The electron repulsion of PCl⁻ from energy bounds alone

PCl⁻ has a bond of 2.20 Å, with z pointing from P to Cl. Ĥ is the Coulomb Hamiltonian of 9 electrons (24 more are frozen) in 7 orbitals: 3π⁴ 9σ² 4π³ of Hartree–Fock (ROHF) in aug-cc-pVDZ, and the 2 virtual combinations with the largest summed exchange integrals with them. Its rounded integrals define a finite-basis problem, not the continuum one. Energies are in mEh, with totals counted from E(ROHF) = −800.250 Eh. The spin-averaged Fock levels are 3π −268/−265, 9σ −257 (60% on Cl), 4π −66/67 and 1δ 1163. Percentages are uncertified weights of orbitals on atoms and, below, of vectors in excitations i → a of the ROHF determinant (only the largest are listed).

ψ is the lowest of 124 ²B₂ states (in C₂v), and A is the electron repulsion, Σ1/r_ij over pairs of the 9 active electrons (in Eh). Operators are projected on these states. Enclose ⟨A⟩ in ψ from the concavity of the lowest energy of Ĥ + λA, using a sharp floor under the second level and these trial states, found anew at each λ in fixed orbitals: configuration interaction truncated by excitation rank. Bounds are rounded outwards. Widths are taken from the printed bounds; other table entries, intermediate steps and diagnostics use unrounded values.

As exceptions, the worked example's bounds on ⟨A⟩, its δ, each λ* and ratios quoted in the text come from the printed numbers. The Ritz bound U is rounded up, and Temple's L down.

The ROHF value is 11.1. A's spectrum lies between A₋ = 10.57 and A₊ = 15.86. With ψ as a trial state, the lowest ²B₂ level of Ĥ + λ(A − 11.11) obeys E₀(λ) ≤ E₀(0) + λ(⟨A⟩ − 11.11). So ⟨A⟩ is enclosed by a Ritz bound U ≥ E₀(0) and Temple's L = E − σ²/(β − E) ≤ E₀(±λ), where E and σ are a trial state's mean energy and spread. β is the second level (at λ = 0, 99% 3π → 4π) rounded down, and is proved by an untimed Cholesky factorization after lifting the lowest state. λ is in mEh per Eh.

CISDT (87 functions) has U = −24.97. At λ = 200, L = −34.903 − 33.568²/(195 + 34.903) ≈ −39.81, so ⟨A⟩ ≥ 11.11 + (−39.81 + 24.97)/200 ≈ 11.035. At λ = −200, L = −17.005 − 16.882²/(390 + 17.005) ≈ −17.71, so ⟨A⟩ ≤ 11.11 + (−24.97 + 17.71)/200 ≈ 11.074.
λ | E | σ | β | L | ⟨A⟩
−1000 | −3.40 | 1.10×10⁻¹³ | 111 | −3.41 | ≤ 11.089
−500 | −8.22 | 7.23 | 535 | −8.32 | ≤ 11.077
−200 | −17.01 | 16.9 | 390 | −17.71 | ≤ 11.074
−100 | −20.78 | 20.7 | 341 | −21.97 | ≤ 11.080
−50 | −22.82 | 22.8 | 317 | −24.35 | ≤ 11.098
0 | −24.98 | 24.8 | 292 | −26.93 | –
50 | −27.25 | 27.0 | 268 | −29.72 | ≥ 11.015
100 | −29.66 | 29.1 | 244 | −32.76 | ≥ 11.032
200 | −34.90 | 33.6 | 195 | −39.81 | ≥ 11.035
500 | −57.65 | 45.2 | 54 | −75.95 | ≥ 11.008
1000 | −224.64 | 16.6 | −60 | −226.32 | ≥ 10.908

Summed over excited states, the uncertified curvature −E₀″(0) is χ = 2×0.0563²/318 (99% 3π → 4π) + 2×0.0620²/2261 (74% 3π 4π → 1δ²) + 2×0.0781²/2387 (43% 9σ² → 1δ²) + 2×0.113²/2403 (45% 3π² → 1δ²) + … ≈ 4.79×10⁻⁵. If the uncertainty δ = U − L(0) = 1.96 and χ stayed constant, ±λ would give a width of 2δ/λ + χλ, which is least, 0.027, at λ* = √(3.92/(4.79×10⁻⁵)) ≈ 290. At the two best λ, though, E − L is 4.9 and 0.70. Of the actual 0.039, rounding aside, about 70% comes from the errors of L, 26% from curvature and the rest from the error of U. Upper bounds E cannot replace L: doing so at λ = ±10 would claim [11.06547, 11.06594], and miss the true 11.06523.

For each trial space, trying round λ in a range set by λ*, the excitation gap and A's spread, and with the width in units of 0.0431, the distance from ROHF's 11.1083 to the uncertified true 11.0652:
trial | dimension | ms each | δ | λ* | best λ tried | lower | upper | width
ROHF | 1 | <0.1 | 200 | 2900 | 200, −1000 | A₋ | 11.2 | 15
CIS | 4 | 0.3 | 200 | 2900 | 2000, −1000 | A₋ | 11.12 | 13
CISD | 38 | 0.3 | 2.0 | 290 | ±200 | 11.032 | 11.074 | 0.97
CISDT | 87 | 1 | 2.0 | 290 | ±200 | 11.035 | 11.074 | 0.90
CISDTQ | 119 | 1 | 3.0×10⁻⁵ | 1.1 | ±1 | 11.06517 | 11.06529 | 0.0028

From CISDT to CISDTQ, δ shrinks 67000-fold and the width 320-fold. The ROHF value, 11.108317, is first excluded by CISD, and CISDTQ proves that correlation in this space lowers ⟨A⟩ by 0.04302 to 0.04315 Eh.

Varying P–Cl, with new orbitals but λ kept near its best value above, CISDTQ gives:
P–Cl | ROHF value | β − U | δ | λ | lower | upper
1.90 Å | 11.27 | 341 | 4.7×10⁻⁵ | ±2 | 11.22644 | 11.22656
2.20 Å | 11.108 | 317 | 3.0×10⁻⁵ | ±1 | 11.06517 | 11.06529
2.60 Å | 10.879 | 290 | 8.3×10⁻⁶ | ±0.5 | 10.836589 | 10.836648
3.00 Å | 10.576 | 264 | 2.1×10⁻⁶ | ±0.5 | 10.533750 | 10.533780

So ⟨A⟩ falls at each step from 1.90 Å to 3.00 Å.